Closed-form bounds for an acyclic C₁₂H₁₄ non-Kekulé diradical in the Hubbard model

The molecule is C₁₂H₁₄, with the SMILES [CH2]C(=C)C(C=C)=C(C=C)C([CH2])=C. Its 12 carbons, numbered in that order, have one π orbital each, and the 11 bonds are 1–2–3, 4–5–6, 7–8–9, 10–11, 2–4, 4–7, 7–10 and 10–12. The Hamiltonian is H = −t Σ hᵢⱼ + U Σ nᵢ↑nᵢ↓, where hᵢⱼ = Σσ (c†ᵢσ cⱼσ + h.c.) hops along a bond. Here t = 1 and U = 2.4, so energies are in units of t.

We bracket E₀, the lowest energy of this finite lattice model with 12 π electrons, from the bond graph and its spectrum. Working figures are rounded, while bounds come from interval arithmetic.

Bounds are rounded outwards (lower ones down, upper ones up), and working figures to the nearest. Gaps and percentages come from the printed bounds, and a percentage after “at least” is rounded down.

The graph is bipartite, with the six atoms 1, 3, 4, 6, 8 and 10 on one sublattice and six on the other, so by Lieb's theorem the ground state has spin 0. Its adjacency matrix A has two zero eigenvalues, and the others are ±x, where y = x² solves y⁵ − 11y⁴ + 41y³ − 63y² + 37y − 4 = 0. So x = 2.2684, 1.7138, 1.2157, 1.1411 and 0.3709. Dropping the repulsion gives E₀ ≥ −2Σx ≥ −13.420.

At half filling the repulsion equals 1.2Σ(nᵢ − 1)². Give each atom all of its repulsion and half of each hop. Its d neighbours act as one orbital with hopping √d/2, so that star's lowest energy is 0.6 − √(0.36 + d). With six of degree 1, two of degree 2 and four of degree 3, E₀ ≥ −6×0.5662 − 2×0.9363 − 4×1.2331 = −10.2022.

Langer and Mattis's bound splits H − 7.2 by spin, into two copies of Tσ + 0.6Σsᵢ(nᵢσ − ½), where Tσ is one spin's hopping and sᵢ = 2nᵢ,−σ − 1 = ±1 is conserved. With s the diagonal matrix of those signs, each is at least −½tr√(A² + 0.36 − 0.6(As + sA)). Changing sign on one sublattice reverses only the last term, so by concavity it can be dropped:
E₀ ≥ 7.2 − tr√(A² + 0.36) ≈ 7.2 − 2(2.3464 + 1.8158 + 1.3557 + 1.2892 + 0.7054) − 2×0.6 = −9.0250, and the certified bound is E₀ ≥ −9.025.

For upper bounds, let the two spins fill the negative levels of −A with opposite staggered potentials ±Δ. At Δ = 0.7, with ω = √(x² + Δ²), each eigenvalue ±x contributes −x²/ω to the hopping energy and Δ/ω to the total staggered moment.

x | eigenvalues | ω | x²/ω | Δ/ω
2.2684 | 2 | 2.374 | 2.167 | 0.295
1.7138 | 2 | 1.851 | 1.587 | 0.378
1.2157 | 2 | 1.403 | 1.053 | 0.499
1.1411 | 2 | 1.339 | 0.972 | 0.523
0.3709 | 2 | 0.792 | 0.174 | 0.884
0.0000 | 2 | 0.700 | 0.000 | 1.000

The hopping energy is −11.906, and the moment per atom is m = 0.5965. Each atom's double occupancy is (1 − mᵢ²)/4, and uneven moments only lower the total, so this spin-density wave's repulsion is at most 7.2(1 − m²) ≈ 4.638, and E₀ ≤ −7.268. A self-consistent unrestricted determinant reaches −7.419, with |n↑ − n↓| = 0.76 (1, 3, 11, 12), 0.65 (6, 9), 0.46 (5, 8), 0.44 (4, 7) and 0.38 (2, 10) on the atoms in brackets.

A product of singlets puts the two-electron ground state on 2–3, 4–7, 5–6, 8–9 and 10–12 (1.2 − √5.44 = −1.1324 each), and leaves one electron on each of atoms 1 and 11. The other six bonds average to zero, so E₀ ≤ −5.661.

With the unrestricted determinant, −9.025 ≤ E₀ ≤ −7.419, a gap of 22% of that state's binding energy from separate atoms. A Lanczos vector over 853,776 determinants reaches −8.249, so at least 51% of that gap is on the upper side. Redoing the closed-form constructions at other U gives:

U | E₀ ≥ | ≤ spin-density wave | ≤ product of singlets | gap to the best of these
0.5 | −12.254 | −11.973 | −8.827 | 2.3%
1 | −11.242 | −10.562 | −7.807 | 6.4%
2 | −9.582 | −8.082 | −6.180 | 19%
4 | −7.243 | −4.995 | −4.142 | 45%
8 | −4.671 | −2.679 | −2.360 | 74%
16 | −2.615 | −1.365 | −1.231 | 92%